Ground-state phase diagram of the 3-state Potts model on the square lattice

The infinite square lattice consists of the integer points (x, y), with metric R² = x² + y². Each site has one of 3 colours s, and H = Σ J δ(sᵢ, sⱼ), counting each pair once, with couplings labelled by symmetry class.

class | R² | example | pairs per site
1 | 1 | (0,0) to (1,0) | 2
4 | 5 | (0,0) to (2,1) | 4

Bound the ground-state energy per site, E₀, for all real J₁ and J₄.

With spatial averages P = ⟨δ(sᵢ, sⱼ)⟩, the energy per site is E = 2J₁P₁ + 4J₄P₄. An inequality that holds in every state of a small cluster can be averaged over all the cluster's symmetry images. That makes it a linear constraint on these moments in any configuration, periodic or not. Below, a, b, c, … are the values on a cluster's sites, in order, and brackets give the classes of their pairs.

On the 4-site cluster a (−1,−1), b (0,0), c (1,0), d (0,1) [bc, bd in class 1; ab, cd in a further class 2, with R² = 2; ac, ad in 4], weights 1, −1, 1, 1 give ⟨Σ N²⟩ = 4 − 4P₁ + 4P₄ ≥ 1+1, or L₁ = 1 − 2P₁ + 2P₄ ≥ 0. Here N is the total weight of the sites of one colour, and 3 integers with a given sum have the least Σ N² when as equal as possible.
On the sites of L₁, weights −1, 1, 1, 1 give ⟨Σ N²⟩ = 4 + 4P₁ − 4P₄ ≥ 1+1, or L₂ = 1 + 2P₁ − 2P₄ ≥ 0.
On the parallelogram a (1,1), b (0,1), c (0,0), d (−1,0) [ab, bc, cd in 1; da in 4], one of a = b, b = c, c = d, d ≠ a must fail. Their failure rates obey 3(1 − P₁) + (P₄) ≥ 1, or L₃ = 2 − 3P₁ + P₄ ≥ 0.
On a (0,1), b (2,0), c (1,2), d (0,0) [da in 1; ab, bc, cd in 4], one of a = b, b = c, c = d, d ≠ a must fail. Their failure rates obey 3(1 − P₄) + (P₁) ≥ 1, or L₄ = 2 + P₁ − 3P₄ ≥ 0.

These, with the obvious P₁ ≥ 0 and P₄ ≥ 0, enclose a polygon with 6 vertices. As E is linear, its least value at a vertex bounds E₀ from below.

vertex | k with Lₖ = 0 | P₁ | P₄ | E
I | 3, 4 | 1 | 1 | 2J₁ + 4J₄
II | – | 0 | 0 | 0
III | 1 | 1/2 | 0 | J₁
IV | 2 | 0 | 1/2 | 2J₄
V | 1, 3 | 3/4 | 1/4 | (3J₁ + 2J₄)/2
VI | 2, 4 | 1/4 | 3/4 | (J₁ + 6J₄)/2

Periodic structures realize these:
I: colour 1 everywhere.
II: colour 1 where x + y ≡ 0 mod 2; otherwise colour 2 (2-site √2×√2 cell).
III: colour 1 where y ≡ 0 mod 3; colour 2 for 1; otherwise colour 3 (3-site cell).
IV: colour 1 where x − y ≡ 0 mod 3; colour 2 for 1; otherwise colour 3 (3-site cell).
V: colour 1 where y ≡ 0, 1 mod 4; otherwise colour 2 (4-site cell).
VI: colour 1 where 2x + y ≡ 0, 1 mod 4; otherwise colour 2 (4-site cell).

As all 6 are realized, the bound is always exact. A realized vertex is a ground state wherever no adjacent vertex (in brackets) is lower:
I: J₁ + 6J₄ ≤ 0 (V), 3J₁ + 2J₄ ≤ 0 (VI).
II: J₁ ≥ 0 (III), J₄ ≥ 0 (IV).
III: J₁ ≤ 0 (II), J₁ + 2J₄ ≥ 0 (V).
IV: J₄ ≤ 0 (II), J₁ + 2J₄ ≥ 0 (VI).
V: J₁ + 6J₄ ≥ 0 (I), J₁ + 2J₄ ≤ 0 (III).
VI: 3J₁ + 2J₄ ≥ 0 (I), J₁ + 2J₄ ≤ 0 (IV).

The last table starts from the box in which each moment has its own range, and admits the Lₖ by cluster size. It counts the region's vertices and those that a structure realizes. The searches whose results were kept took under 0.01 s, with candidate clusters and inequalities already listed.

inequalities | vertices | realized | relative area
none | 4 | 2 | 1.60
up to 4 sites | 6 | 6 | 1.00